A two-dimensional acceptor with heavy–light hole mixing

In effective atomic units H = ½p² + 0.1[(p_x² − p_y²)σ_x + 2p_xp_yσ_y] − 2σ_z − 1/r, with Pauli matrices σ for the two hole subbands. Enclose E, the second level with F_z = L_z + σ_z = 0, in the 2D continuum.

Bounds are rounded outwards (lower ones down, upper ones up), and each ε up to which W ≥ 0 is proved is rounded down. Gaps and percentages come from the printed numbers.

The bands' inverse masses are 0.8 and 1.2. At p = 0 the states σ_z = 1, −1 have energies −2 and 2, so the lowest edge is E₀ = −2. The kinetic energy is ½p·Gp for a 4×4 matrix G, whose symmetric choice has eigenvalues 0.6, 1 (×2) and 1.4. The momenta commute, so 0.2iε_abσ_z can be added to G_ab for free, which makes them 0.8 (×3) and 1.6.

The kinetic energy is at least 0.4p², and the sector's second Coulomb level has n = 3/2, so E ≥ −1/(2·0.8·1.5²) − 2 ≥ −2.27778.

To prove E ≥ ε, show that H − ε has at most one negative eigenvalue. For a share t of the kinetic energy, write H − ε = [t(p² + λ²)/2 − 1/r] + W. The bracket is diagonal in the Sturmians, which are Coulomb functions with the common exponent λ and ⟨1/r⟩ = 1. Its entries are tλn − 1, with n = radial nodes + |m| + ½, so only the first few are negative. W is a sum of squares ‖Xψ‖². Projecting each Xψ on a few Sturmians can only lower it, and leaves a finite matrix (Bazley–Fox).

Take t = 0.79, λ = 0.69 and ε = −2.18806, so that W = ½p·(G − 0.79)p + diag(0.0000005, 4.0000005). Drop the last term, which is positive. Let c₁ to c₈ be ψ's coefficients on (n, m, spin) = (3/2, 1, ↓), (3/2, −1, ↑), (5/2, 1, ↓), (5/2, −1, ↑), (7/2, 1, ↓), (7/2, −1, ↑), (9/2, 1, ↓), (9/2, −1, ↑). The bracket is nonnegative on all others, and on these it gives
  −0.18235c₁² − 0.18235c₂² + 0.36275c₃² + 0.36275c₄² + 0.90785c₅² + 0.90785c₆² + 1.45295c₇² + 1.45295c₈².
Projected on n ≤ 7/2, the term in p·(G − t)p adds
  0.1085(c₁ + 0.9539c₂ + 0.5737c₃ + 0.5507c₄ − 0.009087c₅ − 0.005027c₇)²
  + 0.009774(c₂ + 0.03888c₃ + 0.5366c₄ + 0.09622c₅ − 0.1009c₆ + 0.05324c₇ − 0.05581c₈)²
  + 0.1440(c₃ + 0.9587c₄ + 0.6956c₅ + 0.6781c₆ − 0.008905c₇ + 1.473e-4 c₈)²
  + 0.01165(c₄ + 0.1385c₅ + (39√2/98)c₆ + 0.1073c₇ − (√30/49)c₈)²
  + 0.1780(c₅ + 0.9709c₆ + (√15/5)c₇ + 0.7521c₈)²
  + 0.01020(c₆ + (√15/5)c₈)²
  + 0.07073(c₇ + (40/41)c₈)²
  + 0.003408(c₈)².
The sum has the diagonal −0.0739, −0.0738, 0.542, 0.542, 1.16, 1.16, 1.63, 1.63. Eliminating c₈ down to c₁ gives the pivots 1.63, 1.61, 1.14, 1.09, 0.528, 0.481, −0.085, 0.017. With only one negative pivot, E ≥ −2.18806.

Now every square is projected on n ≤ N + 1. The upper bound is Rayleigh–Ritz's on n ≤ N, with its own λ, and both are checked in interval arithmetic.
N | functions | λ | t | lower | upper | gap/binding | seconds, given λ
3/2 | 2 | 0.45 | 0.798 | −2.10 | 1.8 | 49 | 0.05
5/2 | 4 | 0.45 | 0.79 | −2.0819 | −2.08012 | 0.022 | 0.05
7/2 | 6 | 0.45 | 0.79 | −2.08087 | −2.08025 | 0.0077 | 0.05
11/2 | 10 | 0.45 | 0.79 | −2.080482 | −2.080383 | 0.0012 | 0.05
15/2 | 14 | 0.45 | 0.794 | −2.080422 | −2.0804014 | 2.6e-4 | 0.05
21/2 | 20 | 0.45 | 0.794 | −2.0804068 | −2.08040371 | 3.8e-5 | 0.06
29/2 | 28 | 0.45 | 0.794 | −2.08040437 | −2.080403890 | 6.0e-6 | 0.06
41/2 | 40 | 0.4 | 0.799 | −2.080403934 | −2.080403891 | 5.3e-7 | 0.06
The binding energy obeys 0.080403891 ≤ E₀ − E ≤ 0.080403934, and relative gaps use its lower end. The earlier lower bounds fall short of the best upper one by 245% (heaviest mass) and 134% (the worked projection).

At N = 21/2 and λ = 0.45, a small t leaves more Sturmians with tλn < 1, and a large t makes W ≥ 0 fail sooner:
t | 1/(tλ) | W ≥ 0 is proved up to ε = | lower
0.08 | 27.8 | −2.00810 | none found
0.2 | 11.1 | −2.02025 | −2.08062
0.4 | 5.56 | −2.04050 | −2.08051
0.79 | 2.81 | −2.07999 | −2.0804075
0.794 | 2.80 | −2.08040 | −2.0804068

The best Ritz function's moments (uncertified) are ⟨1/r⟩ ≈ 0.162, ⟨r⟩ ≈ 8.95, ⟨p²⟩ ≈ 0.163 and ⟨σ_z⟩ ≈ 1.00.

Other levels, bounded the same way:
sector | level | lower | upper | level − E ≥ | ≤
F_z = 1 | 1 | −4.04422 | −4.04406 | −1.96382 | −1.96365
F_z = 2 | 1 | −2.223333 | −2.223319 | −0.142930 | −0.142915
F_z = −1 | 1 | −2.080220 | −2.080215 | 0.000183 | 0.000189
F_z = 0 | 1 | −2.223486 | −2.223479 | −0.143083 | −0.143075

Varying the coefficient of −σ_z:
coefficient of −σ_z | E₀ | binding at least | at most
0 | 0 | 0.185185 | 0.185186
1 | −1 | 0.080783 | 0.080786
2 | −2 | 0.080403 | 0.080404
4 | −4 | 0.080207 | 0.080209
8 | −8 | 0.080106 | 0.080107